A particle in a polyomino of 14 squares

· · A B C ·
· · D E F G
· H I J K ·
L M N · · ·

A to N are unit squares. Bound the lowest eigenvalue λ of the continuum −∇² in the lettered region, with ψ = 0 on its walls. Where is the coarse lower bound's slack?

Bounds are rounded outwards (lower ones down, upper ones up). Gaps come from the printed bounds.

Enlarging the region lowers λ, so the enclosing 6×4 box gives λ ≥ π²(1/36 + 1/16) ≥ 0.8910. Rounding it into a disc of the same area 14 also lowers it (Faber–Krahn), so λ ≥ 2.4048²π/14 ≥ 1.297. Along a wall-to-wall chord of length ℓ, the kinetic energy is at least π²/ℓ² per unit probability. Summed over the axis-parallel chords through a point, 1/ℓ² is 1/16 + 1/16 = 1/8 in D and I; 1/16 + 1/9 = 25/144 in A, E, F, J, K and N; 1/9 + 1/9 = 2/9 in B and C; 1/16 + 1/4 = 5/16 in H; 1/9 + 1/4 = 13/36 in M; 1/16 + 1 = 17/16 in G; and no less in L. So λ ≥ π²/8 ≥ 1.233.

The inscribed 3×3 rectangle ABCDEFIJK gives λ ≤ 2π²/9 ≤ 2.194. A better trial state mixes the normalized ground states of three rectangles, each extended by zero: u₁ on ABCDEFIJK (3×3, level 2.194), u₂ on HIMN (2×2, level 4.935) and u₃ on DEFG (4×1, level 10.49). Where they overlap, (∫uᵢuⱼ, ∫∇uᵢ·∇uⱼ) is (0.0347, −0.242) for u₁u₂; (0.638, 1.10) for u₁u₃. These are rounded to the safe side, and ψ = 20u₁ + 2u₂ + u₃ has ∫ψ² ≥ 433.296 and ∫|∇ψ|² ≤ 932.47, so λ ≤ 2.153.

Hersch's method gives each shared edge its own number p, and adds p∫ψ² over that edge to the energy on one side and −p∫ψ² on the other, which changes nothing in total. Each square then separates into intervals with these Robin coefficients at their ends (∞ at walls), and λ is at least the lowest square's level. The table gives each interval's two coefficients and its ground state, with rounded constants and coordinates measured within the square, and adds up the exact levels, each rounded down.

square | x ends: ground state | y ends: ground state | level ≥
A | (∞, −0.63): sin(1.02x) | (−0.68, ∞): sin(0.949(1−y)) | 1.031 + 0.900 = 1.931
B | (0.63, 0.44): cos(0.987x − 0.57) | (−0.66, ∞): sin(0.976(1−y)) | 0.974 + 0.953 = 1.927
C | (−0.44, ∞): sin(1.23(1−x)) | (−0.85, ∞): sin(0.661(1−y)) | 1.503 + 0.436 = 1.939
D | (∞, −0.48): sin(1.19x) | (−0.03, 0.68): cos(0.717y + 0.042) | 1.407 + 0.514 = 1.921
E | (0.48, 0.52): cos(0.960x − 0.46) | (0.44, 0.66): cos(0.999y − 0.41) | 0.921 + 0.997 = 1.918
F | (−0.52, 2.83): sin(0.683(1−x) + 0.24) | (0.81, 0.85): cos(1.21y − 0.59) | 0.467 + 1.453 = 1.920
G | (−2.83, ∞): sinh(2.81(1−x)) | (∞, ∞): sin(πy) | −7.894 + 9.869 = 1.975
H | (∞, −1.4): sinh(1.14x) | (0.41, ∞): sin(1.80(1−y)) | −1.301 + 3.223 = 1.922
I | (1.4, −0.01): cos(0.960x − 0.97) | (1.47, 0.03): cos(1.00y − 0.97) | 0.920 + 1.004 = 1.924
J | (0.01, 0.49): cos(0.656x − 0.015) | (∞, −0.44): sin(1.23y) | 0.430 + 1.503 = 1.933
K | (−0.49, ∞): sin(1.18(1−x)) | (∞, −0.81): sin(0.741y) | 1.382 + 0.548 = 1.930
L | (∞, −2.83): sinh(2.81x) | (∞, ∞): sin(πy) | −7.894 + 9.869 = 1.975
M | (2.83, −0.58): sin(0.587x + 0.20) | (∞, −0.41): sin(1.26y) | 0.344 + 1.575 = 1.919
N | (0.58, ∞): sin(1.87(1−x)) | (∞, −1.47): sinh(1.24y) | 3.501 − 1.550 = 1.951

Hence λ ≥ 1.918, set by E. Subdividing tightens this. Each row below uses the optimal p on its grid for the lower bound, and Rayleigh–Ritz with piecewise biquadratic functions for the upper one. Graded parts grow as 1:3:5:… from both ends.

parts per side | numbers p | functions | lower | upper | gap/upper | time
1 | 18 | 37 | 1.925 | 2.058 | 6.5% | 10 ms
2 equal | 92 | 185 | 1.979 | 2.046 | 3.3% | 30 ms
4 equal | 408 | 817 | 2.010 | 2.040 | 1.5% | 60 ms
8 equal | 1712 | 3425 | 2.024 | 2.038 | 0.69% | 0.2 s
8 graded | 1712 | 3425 | 2.0301 | 2.0369 | 0.33% | 0.2 s
16 graded | 7008 | 14017 | 2.0347 | 2.0367 | 0.098% | 1.2 s

The certificate's 1.918 closes 84% of the gap between Faber–Krahn's 1.297 and the upper bound 2.0367.

With undivided squares, the best p makes all 14 levels equal, and their Lagrange multipliers act as probabilities. On the best trial state the 14 inequalities have a total slack of 2.0367 − 1.925 ≈ 0.11. The shares, uncertified, are:

square | multiplier | trial probability | slack
E | 31.3% | 33.9% | 1.5%
F | 12.9% | 13.4% | 20.3%
J | 12.0% | 12.0% | 5.5%
D | 11.1% | 11.4% | 6.0%
B | 9.1% | 10.3% | 0.2%
I | 10.1% | 6.7% | 52.5%
K | 3.6% | 3.9% | 1.9%
C | 3.4% | 3.7% | 1.8%
A | 2.7% | 3.2% | <0.1%
H | 1.3% | 0.5% | 3.9%
N | 1.2% | 0.5% | 3.6%
G | 0.4% | 0.3% | 2.1%
M | 0.9% | 0.2% | 0.6%
L | <0.1% | <0.1% | 0.1%